Testing a 2-RDM bound against second-order perturbation theory: 6 electrons in 5 orbitals of the cation S=C=[SH+]

The cation CHS₂⁺ (SMILES S=C=[SH+], with its heavy atoms numbered from the left). Bond lengths in Å: S1–C 1.52; C–S3 1.63; S3–H 1.36. We keep 6 electrons in 5 delocalized RHF/6-31G orbitals, named by their main parts, and freeze the other 32. Filled in the mean field: 1 = σ(S3–H), 2 = π(S1–C) + π(C–S3), 3 = π(S1–C) − π(C–S3). Empty: 4 = π*(S1–C–S3), 5 = σ*(S3–H).

H = Σ h_pq E_pq + ½ Σ (pq|rs)(E_pq E_rs − δ_qr E_ps), where E_pq = a_p†a_q + b_p†b_q, and a and b annihilate up and down electrons. Our bounds are for this finite model, defined by these rounded integrals, with h_pq = h_qp, (pq|rs) = (qp|rs) = (rs|pq) and all others zero. All energies are in millihartree.
h11 = −2684, h22 = −2178, h33 = −2059, h44 = −1875, h55 = −1912, h15 = −112, h23 = 190, h24 = 110, h34 = 162
(11|11) = 591, (11|22) = 265, (11|33) = 302, (11|44) = 258, (11|55) = 538, (22|22) = 360, (22|33) = 308, (22|44) = 383, (22|55) = 250, (33|33) = 330, (33|44) = 302, (33|55) = 285, (44|44) = 437, (44|55) = 243, (55|55) = 541
(12|12) = 8, (13|13) = 17, (14|14) = 5, (15|15) = 139, (23|23) = 102, (24|24) = 97, (25|25) = 5, (34|34) = 68, (35|35) = 11, (45|45) = 4
(11|15) = −38, (11|23) = −97, (11|24) = −3, (11|34) = −78, (22|15) = 35, (22|23) = 15, (22|24) = −55, (22|34) = 4, (33|15) = 49, (33|23) = −23, (33|24) = 18, (33|34) = −18, (44|15) = 32, (44|23) = 25, (44|24) = −93, (44|34) = 7, (55|15) = −73, (55|23) = −88, (55|24) = −2, (55|34) = −71
(12|13) = −11, (12|14) = 5, (12|25) = 6, (12|35) = −8, (12|45) = 4, (13|14) = −9, (13|25) = −8, (13|35) = 12, (13|45) = −7, (14|25) = 4, (14|35) = −6, (14|45) = 4, (15|23) = −27, (15|24) = 5, (15|34) = −21, (23|24) = 5, (23|34) = 79, (24|34) = 16, (25|35) = −7, (25|45) = 4, (35|45) = −6

To see why a bound on the energy E of the lowest singlet is loose, we weaken the correlation. Let F = Σ ε_p n_p, where ε is the diagonal of the Fock matrix, and replace H by F + λ(H − F). Does the bound get the energy right to second order in λ, and which conditions make it do so? The variational 2-RDM (two-electron reduced density matrix) lower bound, or bootstrap, is a semidefinite program. Its unknowns are the one- and two-body moments (expectation values), and it minimizes ⟨H⟩ under conditions that the true state meets. The moments that it finds, the minimizer, need not be those of any state. They can be taken real, and averaged over spin rotations and the changes of orbitals' signs that leave H unchanged. We start with the sum rules ⟨N⟩ = 6, ⟨E_pq N⟩ = 6⟨E_pq⟩ and ⟨S²⟩ = 0, and with ⟨O†O⟩ ≥ 0 for every O that removes two electrons (the P condition), adds two (Q) or moves one (G). At each step we try further conditions, shortlist them by their results, and from that list keep the cheapest that gains at least two thirds as much as the best, as λ → 0 when we aim at weak coupling and otherwise at λ = 1.

For orbital 1, say, α1 = a1†a1, β1 = b1†b1, α1′ = 1 − α1, n1 = E11, m1 = 2 − n1, S1 is its spin, and z1, s1 and d1 project on zero, single and double occupation. A configuration lists the number of electrons in each orbital. The upper bound comes from a trial state, here the lowest singlet eigenvector, at −9350.122. Its main configurations, with their weights rounded down, are 22200 96.0%, 20220 1.5%, 02202 0.93%, 22020 0.88%, 21120 0.23%, 21210 0.17%. Numbers are computed in floating point unless they are called proved. Proved bounds are rounded outwards. Unproved energies and gains can be off by 1 in their last digit, as we round them so that they add up. Working uses the printed numbers, an expectation value given without working uses the unrounded moments, and a 0 may be a small number rounded.

The ε_p = h_pp + Σ_i [2(pp|ii) − (pi|pi)], summed over filled i, are −984, −782, −628, −159 and 79. The mean-field determinant has ⟨H⟩ = −9315.
Second-order perturbation theory lowers the energy by λ² times the sum over excitations of a squared matrix element divided by the rise in F. That is 139²/2126 ≈ 9.09 for 11→55, 97²/1246 ≈ 7.55 for 22→44, 68²/938 ≈ 4.93 for 33→44, 4(6² − (−6)·(−21) + 21²)/1532 ≈ 0.92 for 13→45, 2·16²/1092 ≈ 0.47 for 23→44, 11²/1414 ≈ 0.09 for 33→55, 2·7²/1568 ≈ 0.06 for 23→55 and 0.08 for the rest, which add up to 23.19.

At λ = 1, ½ and ¼, the lowest singlet's energy less the determinant's, divided by λ², is −35.122, −27.798 and −25.258. The gaps that P, Q and G leave, divided by λ², are 0.944, 0.578 and 0.513. Their limit as λ → 0 comes from another semidefinite program, for the first- and second-order changes in the moments, and is 0.470. It isn't zero, so P, Q and G get even the second-order energy wrong.

Step 1. We aim at weak coupling, and look at λ = ¼, with the lowest eigenvector there as the trial state. We show a few of the moments, rounded, in units of 10⁻⁶. We mostly pick ones that differ a lot from the trial state's, or that a test below depends on.
moment | meaning | trial state | minimizer
d5 | σ*(S3–H) doubly occupied | 327 | 342
m1n4 | holes in σ(S3–H) times electrons in π*(S1–C–S3) | 47 | 184
m1n5 | holes in σ(S3–H) times electrons in σ*(S3–H) | 1321 | 1376
n4n5 | electrons in π*(S1–C–S3) times electrons in σ*(S3–H) | 45 | 206
S4·S5 | spin correlation of π*(S1–C–S3) and σ*(S3–H) | −14 | −17
E43² | a pair from orbital 3 to π*(S1–C–S3) | −38416 | −39282
E51² | a pair from σ(S3–H) to σ*(S3–H) | −35728 | −36191
Against the trial state, the minimizer changes the terms of H that move no electrons by +0.031. Among the others, it saves most on moving a pair from σ(S3–H) to σ*(S3–H) (−0.016), then a pair from orbital 3 to π*(S1–C–S3) (−0.015), then two electrons from σ(S3–H) and orbital 3 to π*(S1–C–S3) and σ*(S3–H) (−0.013).

To leading order, a double excitation's probability is the square of its amplitude, the moment that moves two electrons from given filled to given empty spin orbitals. So the sum of those squares, divided by half the number of excited electrons, should be at most 1 to that order. It is 0.997 in the trial state and 1.025 in the minimizer, which gets more amplitude than it pays for in excited electrons.

To find the numbered tests, we scan thousands of simple inequalities at the minimizer, and pick a few that it breaks, favouring short ones with a large estimated gain.

Erdahl's T2 condition is ⟨O†O + OO†⟩ ≥ 0 for any sum O of products of a creator followed by two annihilators. The three-body terms cancel.
(1) This tests the amplitude for moving two electrons from σ(S3–H) and π*(S1–C–S3) to orbital 3 and σ*(S3–H) with the T2 operators u = a4†a1a5, v = b2†a1b1 and w = b3†a1b1, writing (u,v) for ⟨u†v + vu†⟩.
(u,u) = ⟨α1α4′α5 + α1′α4α5′⟩ = ⟨½ n5 + ¼ m1n4 − ¼ m1n5 − ¼ n4n5 − ⅓ S1·S4 + ⅓ S1·S5 − ⅓ S4·S5⟩ = ½(710) + ¼(184) − ¼(1376) − ¼(206) − ⅓(11) + ⅓(−21) − ⅓(−17) = 0.5
(v,v) = ⟨α1β1β2′ + α1′β1′β2⟩ = ⟨½ m2 + z1 − ½ m1m2⟩ = ½(976) + 332 − ½(34) = 803
(w,w) = ⟨α1β1β3′ + α1′β1′β3⟩ = ⟨½ m3 + z1 − ½ m1m3⟩ = ½(853) + 332 − ½(160) = 678.5
(u,v) = ⟨a5†b2†b1a4⟩ = ⟨⅓ E21E54 + ⅙ E51E24⟩ = ⅓(−142) + ⅙(33) ≈ −42
(u,w) = ⟨a5†b3†b1a4⟩ = ⟨⅓ E31E54 + ⅙ E51E34⟩ = ⅓(517) + ⅙(−448) ≈ 98
(v,w) = ⟨−b3†b2 + b3†b2α1′ + b3†b2β1′⟩ = ⟨−½ E32 + ½ E32m1⟩ = −½(−334) + ½(59) = 196.5
For O = 9u + v − w, (O,O) = 81(0.5) + 803 + 678.5 + 18(−42) − 18(98) − 2(196.5) = −1391, which is impossible. The trial state gives 985.

(2) W = 2 S1·S5 + S4·S5 vanishes unless σ*(S3–H) has an unpaired electron. If only orbital 1 has one too, W ≥ −3/2, and if only 4 has, W ≥ −¾. If both have, W is ¾ in the quartet and −¾ ± ½√3 in the doublets. So, rounding down, W ≥ −(13/8) s5.
⟨(13/8) s5 + 2 S1·S5 + S4·S5⟩ = (13/8)(26) + 2(−21) + (−17) = −16.75, which is impossible. The trial state gives 2.1.

T1 is like T2, but for products of three annihilators. T2′ extends T2 by letting each of its two squares add its own single annihilators, on any of the same orbitals, to O. Three sets in braces give the orbitals for each of O's three factors. Doublet or quartet limits O to that spin. We can ask that a few orbitals have a positive reduced density matrix, with only the electron numbers and spins that the other orbitals can complete. Its higher moments are new unknowns, shared with any other condition on those orbitals.
A condition's cost is its number of Lagrange multipliers: one for an equation or inequality, and r(r + 1)/2 for each spin block with r rows, which makes 1000 for P, Q and G.
Several candidates are chosen in advance, with each factor on all the filled or all the empty orbitals. They include two blocks of T2′ that we already expect, together, to get the second order right. To search for good orbitals for another condition, we estimate the gains of many choices at the λ that we look at, solve with up to three of the most promising, and list the best at that λ. Other candidates may just take the orbitals of a numbered test. In all we solve with 17 conditions, and list 13.
condition | cost | gap/λ² at 1 | at ½ | at ¼ | as λ → 0
(2) alone | 1 | 0.944 | 0.547 | 0.485 | 0.448
(1) with any coefficients | 6 | 0.802 | 0.419 | 0.370 | 0.343
quartet T1 | 55 | 0.944 | 0.578 | 0.513 | 0.470
T1 on {1,2,3}{4,5}{4,5} | 84 | 0.942 | 0.496 | 0.415 | 0.385
T2 on {4,5}†{1,2,3}{1,2,3} | 192 | 0.944 | 0.578 | 0.513 | 0.470
T1 on {5}{1,2,3,4}{1,2,3,5} | 211 | 0.723 | 0.364 | 0.305 | 0.278
T2′ on {1,2,3}†{4,5}{4,5} | 259 | 0.819 | 0.241 | 0.124 | 0.064
T2 on {4,5}†{1,2,3}{4,5} | 378 | 0.645 | 0.193 | 0.102 | 0.044
T2′ on {4,5}†{1,2,3}{1,2,3} | 427 | 0.888 | 0.252 | 0.117 | 0.042
density matrix of {1,2,3,5} | 475 | 0.176 | 0.039 | 0.011 | 0.000
T2′ on {1,2,3,4,5}†{4,5}{4,5} | 480 | 0.747 | 0.205 | 0.109 | 0.064
T2′ on {1,2,3}†{4,5}{1,4,5} | 640 | 0.741 | 0.196 | 0.093 | 0.053
T2′ on {1,2,3}†{4,5}{4,5} plus T2′ on {4,5}†{1,2,3}{1,2,3} | 686 | 0.819 | 0.220 | 0.088 | 0.000
The cheapest that gets the second order right, to these digits, is the density matrix of {1,2,3,5}. We keep T2′ on {1,2,3}†{4,5}{4,5}.

Step 2. We aim at weak coupling, and look at λ = ¼, with the lowest eigenvector there as the trial state.
moment | meaning | trial state | minimizer
d5 | σ*(S3–H) doubly occupied | 327 | 333
m1n4 | holes in σ(S3–H) times electrons in π*(S1–C–S3) | 47 | 822
m1n5 | holes in σ(S3–H) times electrons in σ*(S3–H) | 1321 | 1345
n4n5 | electrons in π*(S1–C–S3) times electrons in σ*(S3–H) | 45 | 845
E51² | a pair from σ(S3–H) to σ*(S3–H) | −35728 | −35829
With K = n4 + n5 electrons excited, ⟨K(K − 1)⟩/⟨K⟩ would be 1 for double excitations alone. It is 1.00 in the trial state and 1.64 in the minimizer, whose excitations come in larger bunches.

The ratio of squared amplitudes to excited pairs is now 0.997.

(3) This tests the amplitude for moving a pair from σ(S3–H) to orbital 3 with the T1 operators u = a1b1a5 and v = a3b3a5.
(u,u) = ⟨α1β1α5 + α1′β1′α5′⟩ = ⟨½ n5 + z1 − ½ m1n5⟩ = ½(695) + 322 − ½(1345) = −3, which is already impossible
(v,v) = ⟨α3β3α5 + α3′β3′α5′⟩ = ⟨½ n5 + z3 − ½ m3n5⟩ = ½(695) + 381 − ½(398) = 529.5
(u,v) = ⟨a3†b3†b1a1⟩ = ⟨½ E31²⟩ = ½(123) = 61.5
For O = 13u − v, (O,O) = 169(−3) + 529.5 − 26(61.5) = −1576.5, which is impossible. The trial state gives 739. Mixing in 1576.5/2315.5 ≈ 68% of the trial state would repair it, so alone it can close at most that much of the gap.

(4) An odd number of electrons in σ(S3–H) leaves a net spin. With Y = m1 − 1 and T = S1 + 2 S5, Y + 2Tz is odd, so its square is at least 1, and averaging over rotations gives 3Y² + 4T² ≥ 3.
⟨Y²⟩ = ⟨1 − m1 + 2 z1⟩ = 1000000 − 691 + 2(322) = 999953
⟨T²⟩ = ⟨¾ s1 + 3 s5 + 4 S1·S5⟩ = ¾(47) + 3(29) + 4(−26) = 18.25
⟨3Y² + 4T² − 3⟩ = 3(999953) + 4(18.25) − 3000000 = −68, which is impossible. The trial state gives 88. So alone it can close at most 68/156 ≈ 44% of the gap.

Braces limit O to some orbitals.
We solve with 13 conditions, and list 9.
condition | cost | gap/λ² at 1 | at ½ | at ¼ | as λ → 0
(3) alone | 1 | 0.819 | 0.229 | 0.102 | 0.042
(4) alone | 1 | 0.819 | 0.241 | 0.117 | 0.046
T1 on {1,2,3}{4,5}{4,5} | 84 | 0.819 | 0.241 | 0.120 | 0.051
T2 on {1,4,5} | 423 | 0.606 | 0.167 | 0.082 | 0.038
T2′ on {4,5}†{1,2,3}{1,2,3} | 427 | 0.819 | 0.220 | 0.088 | 0.000
T2′ on {2,3,5}†{1,5}{4,5} | 541 | 0.796 | 0.169 | 0.069 | 0.015
T2′ on {1,2,4,5}†{5}{1,2,3} | 673 | 0.538 | 0.122 | 0.045 | 0.009
quartet T2 on {1,2,3,4}†{1,3,4,5}{2,3,4,5} | 820 | 0.140 | 0.015 | 0.003 | 0.000
T2 on {1,2,3}†{1,2,3}{4,5} | 837 | 0.495 | 0.060 | 0.017 | 0.008
The cheapest that gets the second order right, to these digits, is T2′ on {4,5}†{1,2,3}{1,2,3}. We keep T2′ on {4,5}†{1,2,3}{1,2,3}.

Step 3. We aim at full strength, and look at λ = 1. The unit is now 10⁻⁴.
moment | meaning | trial state | minimizer
d5 | σ*(S3–H) doubly occupied | 98 | 106
m1n4 | holes in σ(S3–H) times electrons in π*(S1–C–S3) | 24 | 231
n4n5 | electrons in π*(S1–C–S3) times electrons in σ*(S3–H) | 24 | 274
S4·S5 | spin correlation of π*(S1–C–S3) and σ*(S3–H) | −6 | −14
E43² | a pair from orbital 3 to π*(S1–C–S3) | −1863 | −1942
Against the trial state, the minimizer changes the terms of H that move no electrons by +1.69. Among the others, it saves most on moving a pair from orbital 3 to π*(S1–C–S3) (−0.54), then two electrons from σ(S3–H) and orbital 3 to π*(S1–C–S3) and σ*(S3–H) (−0.32), then a pair from σ(S3–H) to σ*(S3–H) (−0.28).
⟨K(K − 1)⟩/⟨K⟩ is 1.59, against 1.00 in the trial state.

(5) The spin of σ*(S3–H) can't pair fully with σ(S3–H) and π*(S1–C–S3) at once. They have spin j ≤ 1, and its product with a spin ½ is at least −(j + 1)/2. So S5·(S1 + S4) ≥ −s5.
⟨s5 + S1·S5 + S4·S5⟩ = 16 + (−7) + (−14) = −5, which is impossible. The trial state gives 0.6.

(6) An odd number of electrons in σ(S3–H), π*(S1–C–S3) and σ*(S3–H) leaves a net spin. With Y = m1 + n4 − n5 − 1 and T = S1 + S4 + S5, Y + 2Tz is odd, so 3Y² + 4T² ≥ 3.
⟨Y²⟩ = ⟨1 − m1 − n4 + 3 n5 + 2 z1 + 2 d4 + 2 d5 + 2 m1n4 − 2 m1n5 − 2 n4n5⟩ = 10000 − 214 − 592 + 3(228) + 2(99) + 2(271) + 2(106) + 2(231) − 2(419) − 2(274) = 9906
⟨T²⟩ = ⟨¾ s1 + ¾ s4 + ¾ s5 + 2 S1·S4 + 2 S1·S5 + 2 S4·S5⟩ = ¾(16) + ¾(49) + ¾(16) + 2(2) + 2(−7) + 2(−14) = 22.75
⟨3Y² + 4T² − 3⟩ = 3(9906) + 4(22.75) − 30000 = −191, which is impossible. The trial state gives 37.

We solve with 8 conditions, and list 7.
condition | cost | gap/λ² at 1 | at ½ | at ¼ | as λ → 0
(5) for every choice of orbitals | 30 | 0.803 | 0.215 | 0.087 | 0.000
(6) for every choice of orbitals | 30 | 0.640 | 0.196 | 0.083 | 0.000
T1 on {1,2,3}{4,5}{4,5} | 84 | 0.819 | 0.220 | 0.088 | 0.000
T1 on {1,2,3}{1,2,3}{4,5} | 192 | 0.687 | 0.161 | 0.063 | 0.000
T2 on {4,5}†{1,2,3}{4,5} | 378 | 0.544 | 0.115 | 0.045 | 0.000
all of T1 | 875 | 0.187 | 0.037 | 0.008 | 0.000
T2′ on {1,2,3,4}†{4,5}{1,3,5} | 1695 | 0.287 | 0.071 | 0.025 | 0.000
We keep all of T1.

Step 4. We aim at full strength, and look at λ = 1. The unit is now 10⁻⁵.
moment | meaning | trial state | minimizer
m1n4 | holes in σ(S3–H) times electrons in π*(S1–C–S3) | 242 | 1594
m2n5 | holes in orbital 2 times electrons in σ*(S3–H) | 101 | 1119
n4n5 | electrons in π*(S1–C–S3) times electrons in σ*(S3–H) | 243 | 1625
E32 | an electron from orbital 2 to orbital 3 | −1543 | −1548
E51² | a pair from σ(S3–H) to σ*(S3–H) | −19577 | −19732
Against the trial state, the minimizer changes the terms of H that move no electrons by +0.414. Among the others, it saves most on moving a pair from σ(S3–H) to σ*(S3–H) (−0.215), then an electron from orbital 2 to orbital 3 (−0.068), then a pair from orbital 2 to π*(S1–C–S3) (−0.068).
⟨K(K − 1)⟩/⟨K⟩ is 1.36, against 1.00 in the trial state.

We solve with 7 conditions, and list 5.
condition | cost | gap/λ² at 1 | at ½ | at ¼ | as λ → 0
T1 on {1,2,3}{4,5}{4,5} | 84 | 0.187 | 0.037 | 0.008 | 0.000
T1 on {1,2,3}{1,2,3}{4,5} | 192 | 0.187 | 0.037 | 0.008 | 0.000
T2 on {4,5}†{1,2,3}{4,5} | 378 | 0.142 | 0.020 | 0.004 | 0.000
density matrix of {1,3,4,5} | 475 | 0.063 | 0.011 | 0.002 | 0.000
doublet T2 on {2,3,4,5}†{1,2,5}{1,3,4,5} | 3240 | 0.052 | 0.008 | 0.002 | 0.000
We keep the density matrix of {1,3,4,5}.

At λ = 1 the gap is now 0.063, and the error in the second-order energy has gone from 0.470 to 0.000. Leaving out each addition in turn would lose 0.003, 0.000, 0.113 and 0.124 at λ = 1. For comparison, P, Q and G would leave 0.193 with all of T1 at a cost of 875, or 0.005 with all of T2′ at a cost of 10455.

For the conditions that we kept, the Lagrange multipliers write H as a constant plus terms with nonnegative expectation values (a sum-of-squares certificate, too long to print). Rounding them and the trial state, checking in exact arithmetic and rounding the result outwards proves −9350.185 ≤ E ≤ −9350.122.
Evaluating the certificate in the trial state shows where the remaining gap is, rounded so as to add up: 0.002 in P, 0.005 in Q, 0.034 in G, 0.008 in T2′ on {1,2,3}†{4,5}{4,5}, 0.009 in all of T1 and 0.005 in the density matrix of {1,3,4,5}. The other condition has under 0.001.